Superlattice of three kinds of layer, with ε₁, ε₂, ε₃, ε₄, ε₅ and ε₆

An infinite stack has layers of kinds A, B and C. A bracket is 1 if the layers that end at i match it, forwards or backwards, and 0 otherwise, where a dot matches any layer. The energy is the sum over i of w = ε₁[C] + ε₂[AB] + ε₃[AC] + ε₄[BC] + ε₅[ABC] + ε₆[ACB]. Bound the least energy per layer, E₀, over all sequences, for (ε₁, ε₂, ε₃, ε₄, ε₅, ε₆) = (−1, −2, 1, −1, −2, −1), (−9, 4, −4, −3, 5, −5) and (−4, 1, −5, −5, −2, 1).

A sequence is a walk v → v′ on 9 states, the last two symbols, and w(x) is the cost of appending x. For any function u, u(v′) − u(v) telescopes, so E₀ ≥ min [w + u(v′) − u(v)] over all steps. Any cycle's mean cost is an upper bound, and the best u reaches the minimum mean cycle.

For (−1, −2, 1, −1, −2, −1), no step is cheaper than appending C to AB, so E₀ ≥ −1 − 1 − 2 = −4. Let fₖ(v) = min [w + fₖ₋₁(v′)], with f₀ = 0, be the least cost of k steps from v.

v | w(A) | w(B) | w(C) | f₁ | f₂ | f₃ | f₄
AA | 0 | −2 | 0 | −2 | −6 | −7 | −11
AB | −2 | 0 | −4 | −4 | −5 | −9 | −11
AC | 1 | −2 | −1 | −2 | −6 | −8 | −12
BA | 0 | −2 | 0 | −2 | −6 | −7 | −11
BB | −2 | 0 | −2 | −2 | −4 | −8 | −9
BC | 0 | −1 | −1 | −1 | −5 | −7 | −11
CA | 0 | −2 | 0 | −2 | −6 | −7 | −11
CB | −4 | 0 | −2 | −4 | −6 | −10 | −11
CC | 1 | −1 | −1 | −1 | −5 | −7 | −11

Cutting the walk into free pieces of k steps gives E₀ ≥ min fₖ/k = −4, −3, −10/3, −3. Karp's algorithm finds the cycle (ABCB), which gives E₀ ≤ −11/4, leaving gaps of 38%, 7.7%, 18%, 7.7%. Gaps are relative to the full range of the energy per layer, from the minimum to the maximum mean cycle, 13/4. Take u = min [fₖ + (11/4)k] over k = 0 to 4. Then no excess Δ = w + u(v′) − u(v) + 11/4 is negative:

v | u | Δ(A) | Δ(B) | Δ(C)
AA | −1/2 | 11/4 | 0 | 9/4
AB | −5/4 | 3/2 | 4 | 0
AC | −1 | 17/4 | 0 | 11/4
BA | −1/2 | 11/4 | 0 | 9/4
BB | 0 | 1/4 | 11/4 | 3/4
BC | 0 | 9/4 | 0 | 7/4
CA | −1/2 | 11/4 | 0 | 9/4
CB | −7/4 | 0 | 9/2 | 5/2
CC | 0 | 13/4 | 0 | 7/4

Δ vanishes along CB → BA → AB → BC → CB, which repeats (ABCB), so E₀ = (ε₁ + 2ε₂ + 2ε₄ + 2ε₅)/4 = −11/4. No other cycle ties. A cheapest fault, …(ABCB) ABABCB (ABCB)…, pays 3/2 on AB → BA. Now vary ε₆ alone. As E₀ is concave, certificates at the crossings and limits (not shown) prove the whole table.

a ground state | E₀ | range
(ACBC) | (ε₆ − 1)/2 | ε₆ ≤ −7
(ABC) | (ε₆ − 5)/3 | −7 ≤ ε₆ ≤ −13/4
(ABCB) | −11/4 | ε₆ ≥ −13/4

For (−9, 4, −4, −3, 5, −5), no step is cheaper than appending C to AA, so E₀ ≥ −9 − 4 = −13.

v | w(A) | w(B) | w(C) | f₁ | f₂ | f₃ | f₄
AA | 0 | 4 | −13 | −13 | −22 | −33 | −42
AB | 4 | 0 | −7 | −7 | −16 | −29 | −38
AC | −4 | −8 | −9 | −9 | −20 | −29 | −42
BA | 0 | 4 | −13 | −13 | −22 | −33 | −42
BB | 4 | 0 | −12 | −12 | −21 | −34 | −43
BC | −9 | −3 | −9 | −9 | −22 | −31 | −42
CA | 0 | 4 | −13 | −13 | −22 | −33 | −42
CB | 9 | 0 | −12 | −12 | −21 | −34 | −43
CC | −4 | −3 | −9 | −9 | −18 | −27 | −37

So E₀ ≥ min fₖ/k = −13, −11, −34/3, −43/4. Karp's algorithm finds the cycle (ACBC), which gives E₀ ≤ −21/2, leaving gaps of 17%, 3.4%, 5.7%, 1.7%. Gaps are relative to the full range, 29/2. Take u = min [fₖ + (21/2)k] over k = 0 to 4. Then no excess Δ = w + u(v′) − u(v) + 21/2 is negative:

v | u | Δ(A) | Δ(B) | Δ(C)
AA | −5/2 | 21/2 | 17 | 0
AB | 0 | 12 | 8 | 5/2
AC | 0 | 4 | 0 | 3/2
BA | −5/2 | 21/2 | 17 | 0
BB | −5/2 | 29/2 | 21/2 | 0
BC | −1 | 0 | 6 | 5/2
CA | −5/2 | 21/2 | 17 | 0
CB | −5/2 | 39/2 | 21/2 | 0
CC | 0 | 4 | 5 | 3/2

Δ vanishes along BC → CA → AC → CB → BC, which repeats (ACBC), so E₀ = (ε₁ + ε₃ + ε₄ + ε₆)/2 = −21/2. No other cycle ties. A cheapest fault, …(ACBC) ACACBC (ACBC)…, pays 4 on AC → CA. Now vary ε₄ alone.

a ground state | E₀ | range
(BC) | (2ε₄ − 9)/2 | ε₄ ≤ −9
(ACBC) | (ε₄ − 18)/2 | −9 ≤ ε₄ ≤ 0
(C) | −9 | ε₄ ≥ 0

For (−4, 1, −5, −5, −2, 1), no step is cheaper than appending C to AB, so E₀ ≥ −4 − 5 − 2 = −11.

v | w(A) | w(B) | w(C) | f₁ | f₂ | f₃ | f₄
AA | 0 | 1 | −9 | −9 | −14 | −23 | −28
AB | 1 | 0 | −11 | −11 | −16 | −25 | −30
AC | −5 | −4 | −4 | −5 | −14 | −19 | −28
BA | 0 | 1 | −9 | −9 | −14 | −23 | −28
BB | 1 | 0 | −9 | −9 | −14 | −23 | −28
BC | −4 | −5 | −4 | −5 | −14 | −19 | −28
CA | 0 | 1 | −9 | −9 | −14 | −23 | −28
CB | −1 | 0 | −9 | −9 | −14 | −23 | −28
CC | −5 | −5 | −4 | −5 | −14 | −19 | −28

So E₀ ≥ min fₖ/k = −11, −8, −25/3, −15/2. Karp's algorithm finds the cycle (AC), which gives E₀ ≤ −7, leaving gaps of 50%, 13%, 17%, 6.3%. Gaps are relative to the full range, 8. Take u = min [fₖ + 7k] over k = 0 to 4. Then no excess Δ = w + u(v′) − u(v) + 7 is negative:

v | u | Δ(A) | Δ(B) | Δ(C)
AA | −2 | 7 | 6 | 0
AB | −4 | 10 | 9 | 0
AC | 0 | 0 | 1 | 3
BA | −2 | 7 | 6 | 0
BB | −2 | 8 | 7 | 0
BC | 0 | 1 | 0 | 3
CA | −2 | 7 | 6 | 0
CB | −2 | 6 | 7 | 0
CC | 0 | 0 | 0 | 3

Δ vanishes along AC → CA → AC, which repeats (AC), so E₀ = (ε₁ + 2ε₃)/2 = −7. The only other such cycle, (BC), shares no state with it, so there is no residual entropy. Now vary ε₂ alone.

a ground state | E₀ | range
(AB) | ε₂ | ε₂ ≤ −9
(ABCB) | (ε₂ − 9)/2 | −9 ≤ ε₂ ≤ −5
(AC) | −7 | ε₂ ≥ −5